When does the finite-range well (1 − r²)³/r first bind in two dimensions, |m| = 1? Pointwise and averaged bounds

Take H = −∇² − g v(r) (ħ = 1, mass ½) in the continuum in two dimensions, with v(r) = (1 − r²)³/r for r < 1 and v = 0 beyond. Bound states with |m| = 1 appear at g = g₁, g₂, …. Write the radial function at zero energy as r f, and bound g₁ by iterating from f₀ = 1 − 2r/3. Compare the start 1 − r⁴/3, and the case of |m| = 2.

Bounds are rounded outwards (lower ones down, upper ones up), and Temple's parameter ρ is rounded down. Errors and gaps come from the printed numbers.

Let h = Gf be the bounded solution of −h″ − 3h′/r = v f on r ≤ 1 with h′(1) = −2h(1), which joins on to the radial function 1/r outside. G has a positive kernel and eigenvalues 1/gⱼ, so g₁ lies between the extremes of f/Gf for any positive f (Collatz–Wielandt). Put fₙ₊₁ = Gfₙ.

v f₀ = 1/r − 2/3 − 3r + 2r² + 3r³ − 2r⁴ − r⁵ + 2r⁶/3
f₁ = 157/840 − r/3 + r²/12 + r³/5 − r⁴/12 − 3r⁵/35 + r⁶/24 + r⁷/63 − r⁸/120
f₀/f₁ has its minimum 1/(157/840) = 840/157 ≈ 5.3503 at r = 0, and has its maximum (1/3)/(43/2520) = 840/43 ≈ 19.535 at r = 1.
v f₁ = 157/(840r) − 1/3 − 401r/840 + 6r²/5 + 191r³/840 − 59r⁴/35 + 149r⁵/420 + 76r⁶/63 − 7r⁷/15 − 53r⁸/105 + 7r⁹/30 + 2r¹⁰/15 − r¹¹/15 − r¹²/63 + r¹³/120
f₂ = 486193/18918900 − 157r/2520 + r²/24 + 401r³/12600 − r⁴/20 − 191r⁵/29400 + 59r⁶/1680 − 149r⁷/26460 − 19r⁸/1260 + 7r⁹/1485 + 53r¹⁰/12600 − 7r¹¹/4290 − r¹²/1260 + r¹³/2925 + r¹⁴/14112 − r¹⁵/30600
f₁/f₂ has its minimum (157/840)/(486193/18918900) = 7072065/972386 ≈ 7.2729 at r = 0, and has its maximum (43/2520)/(4312507/2572970400) = 43903860/4312507 ≈ 10.181 at r = 1. Then f₃ and f₄ are found in the same way, but not written out.

G is symmetric, so aᵢ₊ⱼ = ∫₀¹ r³ v fᵢ fⱼ dr depends only on i + j, and each aₖ/aₖ₊₁ is a Rayleigh quotient above g₁.
a₀ = 1/3 − 1/3 − 23/45 + 2/3 + 5/21 − 1/2 + 1/27 + 2/15 − 4/99 = 491/20790 ≈ 0.02361712
a₁ = 748609/308756448 ≈ 0.002424594, a₀/a₁ = 36459696/3743045 ≈ 9.740651
a₂ ≈ 0.00026672463, a₁/a₂ ≈ 9.090251
a₃ ≈ 0.000029898528, a₂/a₃ ≈ 8.920995
a₄ ≈ 3.3709389×10⁻⁶, a₃/a₄ ≈ 8.869496

Temple's inequality needs a number ρ ≤ g₂. Here Tr G = ∫₀¹ r v dr/2 = 8/35 ≈ 0.22857, so g₁ ≤ a₁/a₂ ≤ 9.091 gives g₂ ≥ 1/(8/35 − 1/9.091) ≥ 8.43, which is no use, being below g₁. Likewise Tr G² = 47/3150 ≈ 0.014921 gives g₂ ≥ 18.8. With ρ = 18.8, g₁ ≥ (ρaₖ₊₁ − aₖ)/(ρaₖ₊₂ − aₖ₊₁) if the numerator is positive, and k = 0 gives about 0.0219652/0.00258983. The row for fₙ gives the extremes of fₙ₋₁/fₙ, and then Temple's lower and Rayleigh's upper bound from the unrounded moments up to a₂ₙ, each pair with its relative gap.

iterate | least ratio | greatest | gap/g₁ | Temple | Rayleigh | gap/g₁
f₁ | 5.35 | 19.6 | 161% | 8.48 | 9.10 | 7.0%
f₂ | 7.27 | 10.19 | 33% | 8.823 | 8.870 | 0.53%
f₃ | 8.20 | 9.20 | 11% | 8.8423 | 8.8473 | 0.057%
f₄ | 8.59 | 8.96 | 4.2% | 8.84422 | 8.84479 | 0.0064%

A validated node count gives 8.844458 < g₁ < 8.844459, and g₂ ≈ 25.93. Measured from the middle of that interval, the last step divided the least ratio's error by 2.5 and Rayleigh's by 8.6. Knowing g₂ ≥ 25.9 would raise Temple's bound at f₂ to 8.8426, and cut its error from 0.24% to 0.021%.

Starting instead from f₀ = 1 − r⁴/3:
v f₀ = 1/r − 3r + 8r³/3 − r⁷ + r⁹/3
f₁ = 112/495 − r/3 + r³/5 − 8r⁵/105 + r⁹/99 − r¹¹/429
f₀/f₁ has its minimum 1/(112/495) = 495/112 ≈ 4.4196 at r = 0, and has its maximum (2/3)/(368/15015) = 5005/184 ≈ 27.201 at r = 1. Indeed f₀ − (495/112)f₁ = r(45045 − 27027r² − 10192r³ + 10296r⁴ − 1365r⁸ + 315r¹⁰)/30576 ≥ 0.
v f₁ = 112/(495r) − 1/3 − 112r/165 + 6r²/5 + 112r³/165 − 176r⁴/105 − 112r⁵/495 + 122r⁶/105 − 290r⁸/693 + 218r¹⁰/5005 + 16r¹²/429 − 2r¹⁴/117 + r¹⁶/429
f₂ = 357559/10810800 − 112r/1485 + r²/24 + 112r³/2475 − r⁴/20 − 16r⁵/825 + 11r⁶/315 + 16r⁷/4455 − 61r⁸/4200 + 29r¹⁰/8316 − 109r¹²/420420 − r¹⁴/6006 + r¹⁶/16848 − r¹⁸/154440
f₁/f₂ has its minimum (112/495)/(357559/10810800) = 2446080/357559 ≈ 6.8411 at r = 0, and has its maximum (368/15015)/(64739/28378350) = 695520/64739 ≈ 10.743 at r = 1.
a₀ = 1/3 − 3/5 + 1/3 + 1/9 − 17/99 + 1/39 + 1/45 − 1/153 = 576/12155 ≈ 0.04738791
a₁ = 113719/25482600 ≈ 0.004462614, a₀/a₁ = 20528640/1933223 ≈ 10.61887
a₂ ≈ 0.00047999445, a₁/a₂ ≈ 9.297219
So a₁/a₂ gives g₁ ≤ 9.30, an error of 5.2% instead of 2.9%, and f₁/f₂ lies between 6.84 and 10.75, a gap of 44% instead of 33%.

For |m| = 2, the radial function is r²f, −h″ − 5h′/r = v f with h′(1) = −4h(1), and aᵢ₊ⱼ = ∫₀¹ r⁵ v fᵢ fⱼ dr. From f₀ = 1 − 4r/5:
v f₀ = 1/r − 4/5 − 3r + 12r²/5 + 3r³ − 12r⁴/5 − r⁵ + 4r⁶/5
f₁ = 5/56 − r/5 + r²/15 + r³/7 − 3r⁴/40 − r⁵/15 + r⁶/25 + r⁷/77 − r⁸/120
f₀/f₁ has its minimum 1/(5/56) = 56/5 = 11.2 at r = 0, and has its maximum (1/5)/(83/46200) = 9240/83 ≈ 111.33 at r = 1.
v f₁ = 5/(56r) − 1/5 − 169r/840 + 26r²/35 − r³/140 − 23r⁴/21 + 263r⁵/700 + 324r⁶/385 − 21r⁷/50 − 21r⁸/55 + 11r⁹/50 + 122r¹⁰/1155 − 13r¹¹/200 − r¹²/77 + r¹³/120
f₂ = 1039/194040 − r/56 + r²/60 + 169r³/17640 − 13r⁴/560 + r⁵/6300 + 23r⁶/1260 − 263r⁷/53900 − 27r⁸/3080 + 7r⁹/1950 + 3r¹⁰/1100 − r¹¹/750 − 61r¹²/110880 + r¹³/3400 + r¹⁴/19404 − r¹⁵/34200
f₁/f₂ has its minimum (5/56)/(1039/194040) = 17325/1039 ≈ 16.675 at r = 0, and has its maximum (83/46200)/(428333/9053044000) = 48792380/1284999 ≈ 37.971 at r = 1.
a₀ = 1/5 − 4/15 − 59/175 + 3/5 + 3/25 − 12/25 + 23/275 + 2/15 − 16/325 = 59/15015 ≈ 0.003929404
a₁ ≈ 0.000113512685, a₀/a₁ = 53359600/1541453 ≈ 34.61643
a₂ ≈ 3.88634880×10⁻⁶, a₁/a₂ ≈ 29.20805
a₃ ≈ 1.41580705×10⁻⁷, a₂/a₃ ≈ 27.44971
a₄ ≈ 5.29442025×10⁻⁹, a₃/a₄ ≈ 26.74149
Tr G³ = 583087/8962513560 ≈ 0.000065058 and g₁ ≤ a₁/a₂ ≤ 29.21 allow ρ = 34.2. Temple's quotient at f₂ is about (9.55711×10⁻⁷)/(3.94885×10⁻⁸), so the moments give 24.2 ≤ g₁ ≤ 26.75, while f₁/f₂ lies between 16.6 and 38.0. These gaps are 9.8% and 82% of the node count's g₁ ≈ 26.14.